Two electrons in a double well, in one dimension

Two electrons (ħ = m = 1) move in the continuum on the whole line, in the potential v(x) = −2.5 exp(−(x + 1.25)²/0.5625) − 3 exp(−(x − 1.25)²/0.5625). They have the softened Coulomb repulsion w(r) = 0.5/√(r² + 0.0625). E is the lowest singlet, and E′ the lowest triplet.

Bounds, including those on v and orbital energies, are rounded outwards (lower ones down, upper ones up). Gaps come from the printed numbers.

Cutting the line at ±6 with Neumann conditions can only lower E, and v ≥ −0.001 outside. With one or two electrons out there, their repulsion dropped and the rest bounded as below, the energy is at least −1.722 − 0.001 = −1.723 or −2 × 0.001 = −0.002. So a lower bound for |x| < 6 holds on the whole line, up to −1.723.

Inside the cuts, orbitals 1 to 3 have energies of at least −1.722, −1.327, −0.056. Dropping w gives E ≥ −2 × 1.722 = −3.444.

A preliminary trial state gives E ≤ −2.87. Bazley's inequality w ≥ P[P(w + c)⁻¹P]⁻¹P − c holds for any projection P and shift c > 0. If P keeps the orbital products with energy under the cutoff −2.87 + c, all others stay at or above −2.87, and a finite matrix gives the bound. For the orbitals (1,1) alone, ⟨w⟩ ≈ 0.961 would become 1/1.112 − 0.2 ≈ 0.699 at c = 0.2. The cutoff −2.67 keeps (1,1) and (1,2), where 1/(w + 0.2) ≈ [[1.112, −0.383], [−0.383, 2.161]]. From unrounded entries and orbital energies, H becomes [[−2.685, 0.170], [0.170, −2.755]], which gives −2.894. The best trial state's main configurations in the first eight orbitals have these uncertified weights.
orbitals | energy | in that matrix's lowest state | in the best trial state (hard-wall orbitals)
(1,2) | −1.722 − 1.327 = −3.049 | 0.6011 | 0.6609
(1,1) | −2 × 1.722 = −3.444 | 0.3989 | 0.2996
(2,2) | −2 × 1.327 = −2.654 | left out | 0.0351
(1,3) | −1.722 − 0.056 = −1.778 | left out | 0.0028
(2,3) | −1.327 − 0.056 = −1.383 | left out | 0.0006
(3,3) | −2 × 0.056 = −0.112 | left out | 0.0002
all others | – | under 0.0005 | 0.0008

Rayleigh–Ritz with walls at ±6 gives upper bounds, and gaps are relative to w's effect, 0.574.
c | cutoff | Neumann states | lower | upper | gap | time
0.2 | −2.67 | 2 | −2.894 | −2.818 | 13% | 20 ms
1.5 | −1.37 | 7 | −2.8746 | −2.8656 | 1.6% | 30 ms
3 | 0.13 | 20 | −2.8719 | −2.8685 | 0.59% | 30 ms
10 | 7.13 | 108 | −2.87050 | −2.87010 | 0.070% | 40 ms
30 | 27.13 | 351 | −2.870352 | −2.870317 | 0.0061% | 0.13 s
So −2.870352 ≤ E ≤ −2.870317. Removing one electron leaves one electron in [−1.72156, −1.72155], costing 1.148757 to 1.148802.

The same method encloses the other state.
state | bound without w (inside the cuts) | main orbitals and weight | lower | upper | minus E
lowest triplet | −3.049 | (1,2), over 99% | −2.8297306 | −2.8297225 | [0.0405864, 0.0406295]

Other repulsions give:
w | E | E′ − E
0.05/√(r² + 0.0625) | [−3.34916, −3.34915] | [0.32310, 0.32312]
0.125/√(r² + 0.0625) | [−3.21902, −3.21898] | [0.22611, 0.22616]
0.25/√(r² + 0.0625) | [−3.05077, −3.05070] | [0.11270, 0.11279]
0.75/√(r² + 0.0625) | [−2.74542, −2.74538] | [0.02210, 0.02216]